Sharing out the kinetic energy in H₁₂¹¹⁺ as a cuboctahedron

Nuclei 1–12 (charge 1) are 1.5 from the origin along the permutations of (±1,±1,0). They are held fixed. An electron in ℝ³, at distances r₁, …, r₁₂ from them, has H = −½Δ − 1/r₁ − … − 1/r₁₂ in atomic units. How well do fragments of fewer than 12 nuclei bound its ground energy E from below?

Bounds are rounded outwards (lower ones down, upper ones up). Gaps, and the percentages of them closed, come from the printed bounds.

The point group Oh makes all 12 sites equivalent. The distances are
site | to 1–12
1 | 1.5 (×4), 2.12 (×2), 2.60 (×4), 3

If H is an average of Hamiltonians with charges on fewer sites, E is at least the average of their ground energies, since H's ground state is a trial state for each of these fragments. If each fragment's weight is shared among its images under Oh, it's enough to match the total charge 12 on {1–12}. Single atoms do best with charge 12 each, which gives E ≥ −72. For more sites, a search with linear programs picks weights, and charges in steps of 0.5. Beyond pairs it skips some sets of sites, favouring the most spread out. Pairs are certified in spheroidal coordinates, larger fragments by Birman–Schwinger.

With nearest-neighbour pairs:
−½Δ − 6/r₁ − 6/r₂ (sites 1.5 apart) ≥ −22.05, weight 1
Its images average to H, so E ≥ −22.05.

With all pairs:
−½Δ − 6/r₁ − 6/r₁₂ (sites 3 apart) ≥ −20.01, weight 1
Its images average to H, so E ≥ −20.01.

With triples:
−½Δ − 4/r₁ − 4/r₇ − 4/r₁₁ (sites 2.60, 2.60, 2.60 apart) ≥ −11.23, weight 1
Its images average to H, so E ≥ −11.23.

With quadruples:
−½Δ − 3/r₁ − 3/r₄ − 3/r₁₀ − 3/r₁₁ (sites 2.12, 2.60, 2.60, 2.60, 2.60, 2.12 apart) ≥ −8.46, weight 1
Its images average to H, so E ≥ −8.46.

All 12 nuclei together, with 20 Sturmian shells each, give −7.0323 ≤ E ≤ −7.0312 in 2.4 s. Gaps are measured from −7.0312.
fragments | site sets tried | lower | gap/(−E) | previous gap closed | added time
atoms | 1 | −72 | 924% | – | –
nearest-neighbour pairs | 1 | −22.05 | 214% | 77% | 80 ms
all pairs | 4 | −20.01 | 185% | 14% | 0.3 s
triples | 4 | −11.23 | 60% | 68% | 3.6 s
quadruples | 4 | −8.46 | 20% | 66% | 9.5 s

By weight, the chosen pairs are 3.00 apart, against 2.15 over all 66 pairs. Searching again without one pair and its equivalents takes −20.01 to −20.32 for {1,12}. The pair bound lets each fragment choose its own state, with these uncertified moments:
state | ⟨−½Δ⟩ | ⟨1/r⟩ at 1–12
{1,12}, charges 6, 6 | 18.0 | 3.17
all 12 | 0.78 | 0.651
On average they pay 18.0 of kinetic energy for 38.0 of attraction, where the real state pays 0.78 for 7.8.

The nuclei repel by at least 32.89, so the −22.05 from nearest-neighbour pairs, unlike the atoms' bound, puts this geometry above −0.5, the energy of hydrogen and 11 distant bare nuclei.